Weighted Anderson clusters for a spin-½ Heisenberg strip with four sites per cell

Each cell n ∈ ℤ has spins aₙ, bₙ, cₙ and dₙ of length ½ (ħ = 1), and

H = Σₙ [aₙ·cₙ + 0.5 (aₙ·dₙ + dₙ·cₙ₊₁ + bₙ·aₙ₊₁ + cₙ·bₙ₊₁)].

Bound the ground-state energy per cell, e, by sharing each coupling among its copies in a finite cluster, equally and then optimally.

Gaps come from the printed, rounded bounds.

If the translates of K add up to H, then e is at least K's lowest level. All bounds are verified and rounded outwards. On the consecutive sites a₁, b₁, c₁, d₁, a₂, b₂, c₂ (written a₁…c₂), equal shares give

K = (1/2) (a₁·c₁ + a₂·c₂ + a₁·d₁ + d₁·c₂ + b₁·a₂ + c₁·b₂).

The sectors of K begin at −1.4181 for total spin ½ (14 multiplets), −0.976 for 3/2 (14), −0.200 for 5/2 (6) and 0.75 for 7/2 (1). So e ≥ −1.419.

On a₁…d₂, equal shares give

K = (1/2) (a₁·c₁ + a₂·c₂ + d₁·c₂ + b₁·a₂ + c₁·b₂) + (1/4) (a₁·d₁ + a₂·d₂).

The sectors of K begin at −1.336 for total spin 0 (14 multiplets), −1.3671 for 1 (28), −0.962 for 2 (20), −0.185 for 3 (7) and 0.75 for 4 (1). So e ≥ −1.368.

The lowest multiplet has ⟨a₁·c₁⟩ = −0.45 and ⟨a₂·c₂⟩ = −0.28; ⟨a₁·d₁⟩ = −0.240 and ⟨a₂·d₂⟩ = −0.255. To first order, moving part of a positive coupling to a copy with a higher mean raises the level, though the joint optimum need not follow this for every copy. Optimizing and rounding gives

K = 0.4 a₁·c₁ + 0.6 a₂·c₂ + 0.2 a₁·d₁ + 0.3 a₂·d₂ + 0.5 d₁·c₂ + 0.5 b₁·a₂ + 0.5 c₁·b₂.

The sectors of K begin at −1.321 for total spin 0, −1.3575 for 1, −0.980 for 2, −0.285 for 3 and 0.75 for 4. So e ≥ −1.358. This cluster's −1.357 in the table below uses the shares before rounding.

Matrix-product states of bond dimension χ give e ≤ −0.992 (χ = 2), −1.058 (χ = 4), −1.105 (χ = 8), −1.115 (χ = 16), −1.121 (χ = 32) and −1.122 (χ = 48). For 11 of the 28 clusters tried, picked by their results, the table has the lower bound with equal shares, that level's total spin, and the bound with optimized shares. A gap is the distance to −1.122 as a fraction of |e| ≈ 1.122.

cluster | spins | states | equal shares | total spin | gap | optimized | gap | time
a₁…c₂ | 7 | 128 | −1.419 | ½ | 26% | −1.419 | 26% | 0.01 s
a₁…d₂ | 8 | 256 | −1.368 | 1 | 22% | −1.357 | 21% | 0.03 s
a₁…a₃ | 9 | 512 | −1.363 | ½ | 21% | −1.333 | 19% | 0.04 s
b₁…b₃ | 9 | 512 | −1.326 | ½ | 18% | −1.25 | 11% | 0.02 s
c₁…c₃ | 9 | 512 | −1.363 | ½ | 21% | −1.333 | 19% | 0.04 s
d₁…d₃ | 9 | 512 | −1.273 | 3/2 | 13% | −1.243 | 11% | 0.02 s
a₁…b₃ | 10 | 1024 | −1.350 | 0 | 20% | −1.232 | 9.8% | 0.08 s
a₁…c₃ | 11 | 2048 | −1.266 | ½ | 13% | −1.208 | 7.7% | 0.04 s
a₁…d₃ | 12 | 4096 | −1.274 | 0 | 14% | −1.203 | 7.2% | 0.1 s
d₁…d₄ | 13 | 8192 | −1.240 | ½ | 11% | −1.187 | 5.8% | 0.3 s
a₁…b₄ | 14 | 16384 | −1.265 | 0 | 13% | −1.182 | 5.3% | 1 s

So −1.182 ≤ e ≤ −1.122. The lower bound comes from the row a₁…b₄, by a separate certificate that is not printed. Optimized, a₁…b₃ already beats the −1.240 of 13 spins with equal shares. The cluster a₁…a₃, which cuts d₀·c₁, b₀·a₁, c₀·b₁ on the left and a₃·c₃, a₃·d₃, d₂·c₃, c₂·b₃ on the right, leaves an optimized gap of 0.211, which is 1.7 times the 0.121 of d₁…d₃, which cuts a₁·d₁, b₁·a₂, c₁·b₂ on the left and d₃·c₄, b₃·a₄, c₃·b₄ on the right. On a₁…c₃ optimizing gains 0.058. With the rest kept equal, reweighting aₙ·cₙ alone recovers 21% of the unrounded gain; aₙ·dₙ, dₙ·cₙ₊₁, bₙ·aₙ₊₁ and cₙ·bₙ₊₁ alone, 37% (separate gains need not add up).

On a₁…b₄, the rounded shares below, listed from left to right, prove e ≥ −1.183. This cluster's −1.182 in the table above uses the shares before rounding. At the optimum, some state of the lowest level gives all copies of a term one mean. The means are uncertified.

term | copies' means at equal shares | new shares | common mean at the optimum | trial state
aₙ·cₙ | −0.69, −0.38, −0.39 | 0.08, 0.51, 0.41 | −0.444 | −0.451
aₙ·dₙ | −0.14, −0.22, −0.43 | 0.09, 0.29, 0.12 | −0.324 | −0.332
dₙ·cₙ₊₁ | −0.55, −0.46 | 0.24, 0.26 | −0.371 | −0.332
bₙ·aₙ₊₁ | −0.54, −0.41, −0.71 | 0.23, 0.24, 0.03 | −0.414 | −0.339
cₙ·bₙ₊₁ | −0.17, −0.17, −0.36 | 0.12, 0.2, 0.18 | −0.366 | −0.339

Periodic rings have the uncertified energies per cell −0.9919 for 2 cells (above [−1.182, −1.122]), −1.1848 for 3 (below) and −1.1319 for 4 (inside).

With coupling J on aₙ·dₙ, dₙ·cₙ₊₁, bₙ·aₙ₊₁ and cₙ·bₙ₊₁, the cluster a₁…d₂ has these rounded best shares. The upper bounds use χ ≤ 16.

J | equal-share bound | shares of aₙ·cₙ | aₙ·dₙ | e ≥ | e ≤
0.25 | −0.928 | 0.4, 0.6 | 0.1, 0.15 | −0.919 | −0.845
0.75 | −1.897 | 0.4, 0.6 | 0.35, 0.4 | −1.891 | −1.477
1 | −2.458 | 0.4, 0.6 | 0.5, 0.5 | −2.454 | −1.874
1.5 | −3.611 | 0.4, 0.6 | 0.75, 0.75 | −3.610 | −2.706